The binding threshold of a well with an algebraic tail in three dimensions

(a) A particle in three dimensions has H = −∇² + V with V = gP and P = 1/(1 + r²)² − (5/2)/(1 + r²)³ (ħ²/2m = 1). Enclose the coupling g* > 0 above which it has a negative level with angular momentum ℓ = 1.
(b) As in (a), with P = 1/(1 + r²)² − 3/(1 + r²)³.
(c) As in (a), with P = 1/(1 + r²)² − 5/(1 + r²)³.

Bounds are rounded outwards (lower ones down, upper ones up). Gaps and percentages come from the rounded numbers as printed.

(a) Writing ψ = rYf(r), with Y a spherical harmonic, makes f a radial function in 5 dimensions, with ∇²f = f″ + 4f′/r and weight r⁴. Put y = 1/(1 + r²) ∈ (0, 1], so that y′ = −2ry², r² = 1/y − 1 and P = y² − 5y³/2. For real W(r), integrating ‖f′ + Wf‖² by parts gives H = A†A + U, with A = d/dr + W and U = V + div W − W², where div W = W′ + 4W/r. As A†A ≥ 0, H ≥ inf U, and a number lies under U if the difference can be written with no negative term. If U ≥ 0 at some g, nothing binds there or at any smaller g.

At g = 25, W = r(2y + 6y²) has
  div W = 6y + 10y² + 24y³ and W² = 4y + 20y² + 12y³ − 36y⁴
  U = 2y + 15y² − 101y³/2 + 36y⁴ = y(y − 3/4)²(7/2 + 36y) + y/32 ≥ 0
so g* ≥ 25.

At g = 27, W = r(3y + 27y²/4 − 13y³/8) has
  div W = 9y + 51y²/4 + 229y³/8 − 39y⁴/4 and W² = 9y + 63y²/2 − 75y³/16 − 231y⁴/4 + 1573y⁵/64 − 169y⁶/64
  U = 33y²/4 − 547y³/16 + 48y⁴ − 1573y⁵/64 + 169y⁶/64 = y²(y − 2/3)²[(1 − y)(221/12 − 169y/64) + 1/12] + (1/4)y²(y − 1/3)² + y³/216 ≥ 0
so g* ≥ 27.

Take f = φ = y³. Averaging over the normalized φ², ⟨yⁿ⁺¹⟩/⟨yⁿ⟩ = (2n + 7)/(2(n + 6)), so ⟨y⟩ = 7/12, ⟨y²⟩ = 3/8 and ⟨y³⟩ = 33/128. Then
  kinetic = ⟨36y − 36y²⟩ = 21 − 27/2 = 15/2
  potential/g = ⟨y² − 5y³/2⟩ = 3/8 − 165/256 = −69/256
so it binds once g > (15/2)/(69/256) = 640/23, and g* ≤ 640/23 < 27.83.

So 27.00 ≤ g* ≤ 27.83, a gap of 3.0% of g* itself. Numerically (uncertified) g* ≈ 27.261. On the same scale the lower bounds 25.00 and 27.00 miss it by 8.3% and 0.96%, and the upper by 2.1%.

(b) Put y = 1/(1 + r²) ∈ (0, 1], so that y′ = −2ry², r² = 1/y − 1 and P = y² − 3y³.

At g = 17, W = r(3y + 4y²) has
  div W = 9y + 10y² + 16y³ and W² = 9y + 15y² − 8y³ − 16y⁴
  U = 12y² − 27y³ + 16y⁴ = 16y²(y − 27/32)² + 39y²/64 ≥ 0
so g* ≥ 17.

At g = 18, W = r(3y + 5y² − y³/2) has
  div W = 9y + 11y² + 41y³/2 − 3y⁴ and W² = 9y + 21y² − 8y³ − 27y⁴ + 21y⁵/4 − y⁶/4
  U = 8y² − 51y³/2 + 24y⁴ − 21y⁵/4 + y⁶/4 = y²(y − 2/3)²[(1 − y)(14/3 − y/4) + 38/3] + y²(8/27 − 11y/54) ≥ 0
so g* ≥ 18.

Take f = (1 + 4y)φ with φ = y². Averaging over the normalized φ², ⟨yⁿ⁺¹⟩/⟨yⁿ⟩ = (2n + 3)/(2(n + 4)), so ⟨y⟩ = 3/8, ⟨y²⟩ = 3/16, ⟨y³⟩ = 7/64, ⟨y⁴⟩ = 9/128 and ⟨y⁵⟩ = 99/2048. Then
  kinetic = ⟨16y + 176y² + 384y³ − 576y⁴⟩ = 6 + 33 + 42 − 81/2 = 81/2
  potential/g = ⟨y² + 5y³ − 8y⁴ − 48y⁵⟩ = 3/16 + 35/64 − 9/16 − 297/128 = −275/128
so it binds once g > (81/2)/(275/128) = 5184/275, and g* ≤ 5184/275 < 18.86.

So 18.00 ≤ g* ≤ 18.86, a gap of 4.6% of g* itself. Numerically (uncertified) g* ≈ 18.563. On the same scale the lower bounds 17.00 and 18.00 miss it by 8.4% and 3.0%, and the upper by 1.6%.

(c) Put y = 1/(1 + r²) ∈ (0, 1], so that y′ = −2ry², r² = 1/y − 1 and P = y² − 5y³.

At g = 23/3, W = r(3y + 7y²/2) has
  div W = 9y + 19y²/2 + 14y³ and W² = 9y + 12y² − 35y³/4 − 49y⁴/4
  U = 31y²/6 − 187y³/12 + 49y⁴/4 = (49/4)y²(y − 187/294)² + 1487y²/7056 ≥ 0
so g* ≥ 23/3.

Take f = (1 + 2y)φ with φ = y². Averaging over the normalized φ², ⟨yⁿ⁺¹⟩/⟨yⁿ⟩ = (2n + 3)/(2(n + 4)), so ⟨y⟩ = 3/8, ⟨y²⟩ = 3/16, ⟨y³⟩ = 7/64, ⟨y⁴⟩ = 9/128 and ⟨y⁵⟩ = 99/2048. Then
  kinetic = ⟨16y + 80y² + 48y³ − 144y⁴⟩ = 6 + 15 + 21/4 − 81/8 = 129/8
  potential/g = ⟨y² − y³ − 16y⁴ − 20y⁵⟩ = 3/16 − 7/64 − 9/8 − 495/512 = −1031/512
so it binds once g > (129/8)/(1031/512) = 8256/1031, and g* ≤ 8256/1031 < 8.01.

So 7.66 ≤ g* ≤ 8.01, a gap of 4.4% of g* itself. Numerically (uncertified) g* ≈ 7.951. On the same scale the lower bound misses it by 3.7%, and the upper by 0.74%.